Laser alignment of difluorogermane at 2000 GW/cm²

Treat difluorogermane (SMILES [F][GeH2][F]) as a rigid rotor with polarizabilities 4.39, 4.38 and 4.68 Å³ along its principal axes of inertia a, b and c (B3LYP/def2-SVPD), in a linearly polarized, nonresonant laser. With no angular momentum about the polarization, a state is a function of the polarization's direction n = (x, y, z) in that frame. In GHz, with L = −i n×∇ on the unit sphere, rounded rotational constants, a coupling of 0.3163 per Å³·GW/cm² and an isotropic shift dropped,

H = 14.9 L_x² + 6.67 L_y² + 4.92 L_z² − 6x² − 190z².

Ignoring nuclear spin, bound the ground level E, the distance δ to the lowest level that is odd under n → −n, and the alignment ⟨z²⟩. All claims are about this model, not about experiment.

Bounds, including derived ones, are rounded outwards (lower ones down, upper ones up). Percentages come from the printed numbers.

Write X = x², Y = y² and Z = z², so that X + Y + Z = 1. Since ‖(iL_x − w·yz)ψ‖² ≥ 0, L_x² ≥ w(Z − Y) − w²YZ for any real w, and cyclically for the other axes. The choices w = (3.06, −4.48, 1.4) give

14.9 L_x² ≥ 45.594(Z − Y) − 139.51764YZ,
6.67 L_y² ≥ −29.8816(X − Z) − 133.869568ZX,
4.92 L_z² ≥ 6.888(Y − X) − 9.6432XY,

so H ≥ U ≈ −42.77X − 38.706Y − 114.524Z − 139.518YZ − 133.87ZX − 9.643XY. A quadratic on a triangle is lowest at a corner, or at a stationary point of an edge or of the inside. The corners give −42.770, −38.706 and −114.524, and the stationary points −121.795 at (0, 0.228, 0.772), −121.730 at (0.232, 0, 0.768), −43.577 at (0.711, 0.289, 0) and −121.894 at (0.103, 0.131, 0.766). Hence E ≥ −121.90, where the potential alone gives −190.

The table shows what each square is worth, with the other w's optimized again. If the w's add to zero, U is the local energy of the exponential of a quadratic form, as in Barta's method. Slack is the distance to the best upper bound below, −113.4429757, relative to the zero-point energy 76.6.

choice | bound | slack
all three free | −121.90 | 11%
sum zero: (3.06, −4.48, 1.42) | −121.90 | 11%
without 14.9 L_x² | −155.5 | 55%
without 6.67 L_y² | −141.4 | 36%
without 4.92 L_z² | −122.07 | 11%

Here the third free parameter gains almost nothing over Barta's form.

From above, |z|³ has ⟨z²⟩ = 7/9 and energy 21.57·9/5 − 190·7/9 − 6/9, so E ≤ −109.61, too high by 5.0% of the zero-point energy. To converge, keep the spherical harmonics of one parity up to degree J (Ritz's upper bound), and among the rest replace the potential by −190. That lowers H and leaves only degree J + 2 coupled, while higher degrees lie above 4.92(J + 4)(J + 5) − 190.

J (even, odd) | E | odd level | δ | time
0, 1 | [−167, −65] | [−136, −93] | [−71, 74] | 10 ms
2, 3 | [−117.9, −108.9] | [−112.8, −111.2] | [−4, 7] | 10 ms
4, 5 | [−113.50, −113.31] | [−112.203, −112.182] | [1.10, 1.32] | 30 ms
6, 7 | [−113.4433, −113.4416] | [−112.19854, −112.19841] | [1.2430, 1.2449] | 20 ms
8, 9 | [−113.4429822, −113.4429757] | [−112.19852189, −112.19852154] | [1.24445, 1.24447] | 40 ms

This passes the three squares at J = 2. Without the laser δ would be 11.59, so it is now 0.11 of that. E is concave in the coefficient 190 of −z², with slope −⟨z²⟩. It is at least −111.9395 at 188 and −114.9497 at 192, and at most −113.4429 midway. So (−111.9395 + 113.4429)/2 ≤ ⟨z²⟩ ≤ (−113.4429 + 114.9497)/2, and the c axis of difluorogermane has 0.7517 ≤ ⟨z²⟩ ≤ 0.7534. The last Ritz state has means (0.102, 0.145, 0.753) for (X, Y, Z), uncertified.

Gaps and ratios use the printed bounds unless stated. Intermediate decimals and uncertified values are each rounded from full precision.